The saturation field of the spin-(1, ½, ½) Heisenberg twisted AB₂ chain

Each cell n ∈ ℤ has spins aₙ, bₙ and cₙ of lengths 1, ½ and ½ (ħ = 1), and

H = H₀ − h Sᶻ_total, with H₀ = Σₙ [aₙ·bₙ + cₙ·aₙ₊₁ + 0.5 (aₙ·cₙ + bₙ·aₙ₊₁)].

Bracket h_sat, the least h at which the polarized state is a ground state.

Upper bounds are rounded up, after adding a tiny safety margin.

The polarized state has ⟨H₀⟩ = 2 × 1/2 + 2 × 0.5 × 1/2 = 1.5 per cell. A magnon (one spin lowered by a step) of momentum k costs an eigenvalue of h + T, where the Hermitian matrix T has

T_aa = −1.5, T_bb = −1.5, T_cc = −1.5, T_ab = √2 (0.5 + 0.25 e^(−ik)), T_ac = √2 (0.25 + 0.5 e^(−ik)), T_bc = 0.

With u = cos k, det(h + T) = (h − 1.5)(h² − 3h − u + 1). This is h(h − 3)(h − 1.5) at k = 0 and (h − 2)(h − 1)(h − 1.5) at k = π. Over all k, the largest root in h occurs at k = 0. Below it a magnon lowers the energy, so h_sat ≥ h₁ = 3, where det(h + T) = −1.5(u − 1).

For each spin let ν = s − Sᶻ and β = S⁺/√(2s). Then, summing the quadratic form over sites, H = const + β†(h + T)β + V, with

V = Σₙ [ν(aₙ)ν(bₙ) + ν(cₙ)ν(aₙ₊₁) + 0.5 [ν(aₙ)ν(cₙ) + ν(bₙ)ν(aₙ₊₁)] + (h − 1.5) ν(aₙ)(ν(aₙ) − 1)/2].

At h = 3, with |A|² = A†A, β†(h + T)β = Σₙ [(1/24) |2a⁺ₙ + 6b⁺ₙ + a⁺ₙ₊₁|² + (1/24) |a⁺ₙ + 6c⁺ₙ + 2a⁺ₙ₊₁|² + (1/6) |a⁺ₙ − a⁺ₙ₊₁|²]. Every part is nonnegative at h₁, so h_sat = h₁ exactly.

For comparison, H is the sum of the translates of

K = a₁·b₁ + c₁·a₂ + (1/2) (a₁·c₁ + b₁·a₂) − h[(1/2) (aᶻ₁ + aᶻ₂) + bᶻ₁ + cᶻ₁],

whose polarized state lies below all its states with 1, 2, 3 and 4 magnons beyond h ≈ 3.00000, 2.549, 2.094 and 1.768 respectively (no larger number needs more than the highest of these), so h_sat ≤ 3.00001.

With coupling g on aₙ·cₙ + bₙ·aₙ₊₁, the cluster c₁…b₃ confirms each h₁ as h_sat to 0.00001:

g | h₁ | reached at
−0.5 | 2 | k = π
0.25 | 2.5 | k = 0
0.75 | 3.5 | k = 0
1 | 4 | k = 0
1.5 | 5 | k = 0
2 | 6 | k = 0